An angle-dependent inverse-square term in three dimensions

(a) In polar coordinates in three dimensions, let K = −∇² − 2/r + V(θ)/r² with V = 7 + 16 cos θ − cos²θ + 2 cos³θ (ħ²/2m = 1). Decide whether K is bounded below on states with L_z = 1, and if so enclose its lowest energy E₀ there.
(b) As in (a), with V = 10 + 16 cos θ − 6 cos²θ + 2 cos³θ.

Bounds are rounded outwards (lower ones down, upper ones up). Gaps and percentages come from the rounded numbers as printed.

(a) Let Λ be the lowest level with L_z = 1 of the angular operator H = L² + V. The radial problem has Λ/r², so by Hardy's inequality K is bounded below in this sector if Λ > −1/4, and not if Λ < −1/4. Writing ψ = f(θ) sin θ e^(iϕ) turns H into −Δ + V on f, where Δf = f″ + 3f′ cot θ, with weight sin³θ, and V gains the constant 2. With c = cos θ ∈ [−1, 1] and the constant 2 included, V = 2c³ − c² + 16c + 9.

For real W(θ), integrating ‖f′ + Wf‖² by parts gives H = A†A + U, with A = d/dθ + W and U = V + div W − W², where div W = W′ + 3W cot θ. As A†A ≥ 0, Λ ≥ inf U, and a number lies under U if the difference can be written with no negative term. With W = (bc + a) sin θ, U = b²c⁴ + (2ab + 2)c³ + (a² − b² + 5b − 1)c² + (−2ab + 4a + 16)c − a² − b + 9, and inf U is largest near a = −2.79 and b = −0.156. For W = (−2c/15 − 83/30) sin θ,
  div W = −2c²/3 − 166c/15 + 2/15 and W² = −4c⁴/225 − 166c³/225 − 2291c²/300 + 166c/225 + 6889/900
  U = 4c⁴/225 + 616c³/225 + 597c²/100 + 944c/225 + 1331/900
  U − 628/1215 = (c + 7/12)²[(c + 1)(4c/225 + 1822/675) + 64/675] + (547/48600)(c + 1) ≥ 0
so Λ ≥ 628/1215 > 0.516.

Take f = 1 − 4c + 4c², so that f′ = (4 − 8c) sin θ. Averaging over the normalized measure, ⟨cⁿ⁺²⟩/⟨cⁿ⟩ = (n + 1)/(n + 5) and odd moments vanish, so ⟨c²⟩ = 1/5, ⟨c⁴⟩ = 3/35 and ⟨c⁶⟩ = 1/21. Then
  norm = ⟨16c⁴ − 32c³ + 24c² − 8c + 1⟩ = 48/35 + 24/5 + 1 = 251/35
  kinetic = ⟨−64c⁴ + 64c³ + 48c² − 64c + 16⟩ = −192/35 + 48/5 + 16 = 704/35
  potential = ⟨32c⁷ − 80c⁶ + 336c⁵ − 408c⁴ + 106c³ + 87c² − 56c + 9⟩ = −80/21 − 1224/35 + 87/5 + 9 = −260/21
and Λ ≤ (704/35 − 260/21)/(251/35) = 812/753 < 1.079.

So K is bounded below in this sector. Its Friedrichs extension has E₀ = −4/(1 + 2√(Λ + 1/4))², which increases with Λ: E₀ ≥ −4/(1 + 2√(3727/4860))² > −0.529 and E₀ ≤ −4/(1 + 2√(4001/3012))² < −0.366.

So −0.529 ≤ E₀ ≤ −0.366, a gap of 33% of the binding energy. Numerically (uncertified) E₀ ≈ −0.4996. On the same scale the lower bound misses it by 5.9%, and the upper by 27%.

(b) With c = cos θ ∈ [−1, 1] and the constant 2 included, V = 2c³ − 6c² + 16c + 12.

With W = a sin θ, U = 2c³ + (a² − 6)c² + (4a + 16)c + 12 − a², and inf U is largest near a = −3.22. For W = −(129/40) sin θ,
  div W = −129c/10 and W² = 16641/1600 − 16641c²/1600
  U = 2c³ + 7041c²/1600 + 31c/10 + 2559/1600
  U − 891/1000 = 2c³ + 7041c²/1600 + 31c/10 + 5667/8000 = (c + 7/12)²(2c + 14059/6900) + (219/7360)(c + 32/45)² ≥ 0
so Λ ≥ 891/1000 = 0.891.

Take f = 1 − 6c + 7c², so that f′ = (6 − 14c) sin θ. Averaging over the normalized measure, ⟨cⁿ⁺²⟩/⟨cⁿ⟩ = (n + 1)/(n + 5) and odd moments vanish, so ⟨c²⟩ = 1/5, ⟨c⁴⟩ = 3/35 and ⟨c⁶⟩ = 1/21. Then
  norm = ⟨49c⁴ − 84c³ + 50c² − 12c + 1⟩ = 21/5 + 10 + 1 = 76/5
  kinetic = ⟨−196c⁴ + 168c³ + 160c² − 168c + 36⟩ = −84/5 + 32 + 36 = 256/5
  potential = ⟨98c⁷ − 462c⁶ + 1388c⁵ − 1080c⁴ − 134c³ + 402c² − 128c + 12⟩ = −22 − 648/7 + 402/5 + 12 = −776/35
and Λ ≤ (256/5 − 776/35)/(76/5) = 254/133 < 1.910.

So K is bounded below in this sector. Its Friedrichs extension has E₀ = −4/(1 + 2√(Λ + 1/4))², which increases with Λ: E₀ ≥ −4/(1 + 2√(1141/1000))² > −0.407 and E₀ ≤ −4/(1 + 2√(1149/532))² < −0.257.

So −0.407 ≤ E₀ ≤ −0.257, a gap of 38% of the binding energy. Numerically (uncertified) E₀ ≈ −0.3987. On the same scale the lower bound misses it by 2.1%, and the upper by 36%.